Delsarte–Yudin bounds for 36 particles on a circle with the attractive–repulsive power law r⁴ − 2r³

N = 36 classical particles lie on the unit circle in ℝ², and r is the chord between two. The energy E sums r⁴ − 2r³ over all 630 pairs, and E₀ is its minimum. Particles may coincide.

Bounds, including those on the energy's second difference in N, are rounded outwards (lower ones down, upper ones up). Gaps and the slack on the trial come from the printed bounds.

Write r⁴ − 2r³ as f(t), with t = x·y = 1 − r²/2. For a pair at the angle θ put P_k(t) = cos kθ. By the addition theorem, each structure factor S_k = 1 + (1/18) Σ_pairs P_k(t) is a sum of squares. For h = Σ c_k P_k,
E = 648 c₀ − 18 h(1) + Σ_pairs (f − h) + 18 Σ_(k≥1) c_k S_k,
so E₀ ≥ 648 c₀ − 18 h(1) if h ≤ f and c₁, c₂, … ≥ 0. Numerically f = −0.791 + 0.149 P₁ + 0.836 P₂ − 0.129 P₃ − 0.0353 P₄ − 0.0136 P₅ − 0.00633 P₆ + … The negative P₃ term rules out h = f.

Linear programs find h, and interval arithmetic proves h ≤ f. The dual optimum (uncertified) gives a particle w partners at each contact point t, and its first negative S_k shows the least degree worth trying next.
degree | t (w) with w ≥ 0.01 | f(t) | lower bound | next S_k ≤ −0.002 (k ≤ 36) | seconds
1 | −0.029 (35) | −1.669 | −1052 | S₂ = −34 | 0.04
2 | −0.5 (24), 1 (11) | −1.392, 0 | −601.47570 | – | 0.03

The best of 300 descents puts the particles on 3 sites, to within r = 0.02: 3 sites holding 12. Pairs of sites lie at t = −1/2 (×3). Its S_k start 0, 0, 36, 0, 0, 36. Its verified energy gives −601.47570 ≤ E₀ ≤ −601.47569. Random positions average −498.1, so the correlation energy (the amount that the upper bound saves) is 103.4. Relative to the correlation energy, the gap is 436% at degree 1 and under 0.0001% at 2.

A short certificate is exactly
h = −0.92821 + 0.0829 P₁ + 0.8453 P₂,
with h ≤ f proved on 22 subintervals. It has h(1) = −0.00001 against f(1) = 0, so E₀ ≥ −601.47990. Its slack on the trial is 0.00421. From unrounded values, the S_k supply under 0.1% of that. The table shares out the rest, assigning the trial's pairs to the nearest local minimum of f − h.
t | P₁, P₂ | f | h | pairs | share of slack
−0.5 | −0.5, −0.5 | −1.39230 | −1.39231 | 432 | 52.9%
1 | 1, 1 | 0 | −0.00001 | 198 | 47.1%

The same h gives E₀ ≥ −0.464105N² + 0.000005N for every N.
N | lower | trial's sites × occupancy | upper
34 | −536.506 | 1×12 + 2×11 | −536.281
35 | −568.529 | 2×12 + 1×11 | −568.312
36 | −601.47990 | 3×12 | −601.47569
37 | −635.360 | 1×13 + 2×12 | −635.135
38 | −670.168 | 2×13 + 1×12 | −669.950
With the best bounds for 36, this puts E₀(37) − 2E₀(36) + E₀(35) between −0.94 and −0.49.

Must particles come close? If all pairs have r ≥ r₀, h ≤ f is only needed there, and degree 36 gives E ≥ −601.274 for r₀ = 0.02. That exceeds the upper bound, so every ground state has a pair with r < 0.02.